Glauber dynamics of the Ising ferromagnet in a field on the pyrochlore lattice

Every site of the pyrochlore lattice (each site has 6 neighbours) has a spin + or −. A configuration's weight has a factor 5/4 per bond with equal spins and 3 per +. At rate 1 each site is redrawn given the rest. Bound the generator's least nonzero decay rate Δ, for all large periodic systems whose sides are multiples of 6 cells.

All bounds and ranges are rounded outwards (lower limits down, upper ones up). The percentage width comes from the printed bounds.

Dobrushin's bound. A one-site difference between two coupled copies heals at rate 1. It spreads to a neighbour no faster than its influence, the total variation by which it changes that neighbour's law. So Δ ≥ 1 − Σ influence. Throughout, outside neighbours are treated as independent, even if shared or adjacent, which only adds cases. A site's law, as one neighbour (the partner) changes, with one row for each value of its odds:
other neighbours | odds +:− without the partner | P(+) if the partner is +, − | influence (decimals rounded up)
+++++ | 9375:1024 | 46875/50971, 1875/2131 | 0.0398
++++− | 375:64 | 1875/2131, 75/91 | 0.0557
+++−− | 15:4 | 75/91, 3/4 | 27/364
++−−− | 12:5 | 3/4, 48/73 | 27/292
+−−−− | 192:125 | 48/73, 768/1393 | 0.1063
−−−−− | 3072:3125 | 768/1393, 12288/27913 | 0.1112
With the largest influences rounded up, 1 − (6·0.1112) gives Δ ≥ 0.3328.

Pairs. Minus the generator is a sum H of projectors hₓ = 1 − (conditional average over site x), which commute unless adjacent, so H² ≥ H + Σ{h,h′} over bonds. Also {h,h′} ≥ −c(h + h′), with c the two sites' maximal correlation given the rest. The largest distinct values:
their odds without each other | joint weights | c²
3072:3125, 3072:3125 | [[9437184,7680000], [7680000,9765625]] | 0.012344
So the largest c equals the largest influence, and this gains nothing on Dobrushin.

The coefficient of h may depend on the other sites, which h leaves alone. An exact check shows {h,h′} + ah + a′h′ ≥ 0 with these a, listed by the site's odds without its partner, for partner +, −:
9375:1024 → 0.07, −0.02; 375:64 → 0.09, −0.02; 3072:3125 → 0.39, 0.07; 15:4 → 0.12, −0.03; 192:125 → 0.24, 0; 12:5 → 0.16, −0.02
Over its bonds, a site's a add up to 6·0.07 = 0.42 amid ++++++; −0.02 + 5·0.09 = 0.43 amid +++++−; −2·0.02 + 4·0.12 = 0.44 amid ++++−−; −3·0.03 + 3·0.16 = 0.39 amid +++−−−; 2·0.24 − 4·0.02 = 0.4 amid ++−−−−; 0.39 + 5·0 = 0.39 amid +−−−−−; 6·0.07 = 0.42 amid −−−−−−. The largest possible sum is 0.44, so Δ ≥ 0.56.

Clusters. A semidefinite program shares the products in H² among the bonds and the connected sets of k sites, so that each set's Σb{h,h′} + Σah is ≥ 0 for every boundary. Then Δ ≥ 1 − Σa, summed over the sets that contain a site.
k | shapes | boundary cases | Δ ≥ (each a constant) | Δ ≥ (each a depends on the neighbours) | unknowns in the latter | seconds
2 | 1 | 21 | 0.333 | 0.616 | 12 | 0.02
3 | 2 | 161 | 0.349 | 0.640 | 57 | 0.2
4 | 3 | 881 | 0.389 | 0.657 | 125 | 6
Without the positive products of non-neighbours, k = 4 gives 0.638.

Upper bound. Δ ≤ ⟨H²⟩/⟨H⟩ for any test function. Take Σεₓuₓ, with u = 1, −1 on +, − and ε of one sign. With dₓ = hₓuₓ, the ratio is 1 + 2Σ_bonds Re(ε*ε′)⟨dd′⟩/Σ_sites |ε|²⟨d²⟩. Each average lies between its extremes over all boundary conditions of a surrounding patch:
patch | ⟨d²⟩ | ⟨dd′⟩ | Δ ≤
10 sites (0.01 s) | 0.372 to 0.554 | −0.0388 to −0.0181 | 0.804
14 sites (0.02 s) | 0.375 to 0.519 | −0.0341 to −0.0184 | 0.788
20 sites (0.3 s) | 0.379 to 0.464 | −0.0295 to −0.0186 | 0.760
Per cell, the last is 1 + (−24·0.0186)/(4·0.464). So 0.657 ≤ Δ ≤ 0.760, a width of 14% of the upper bound.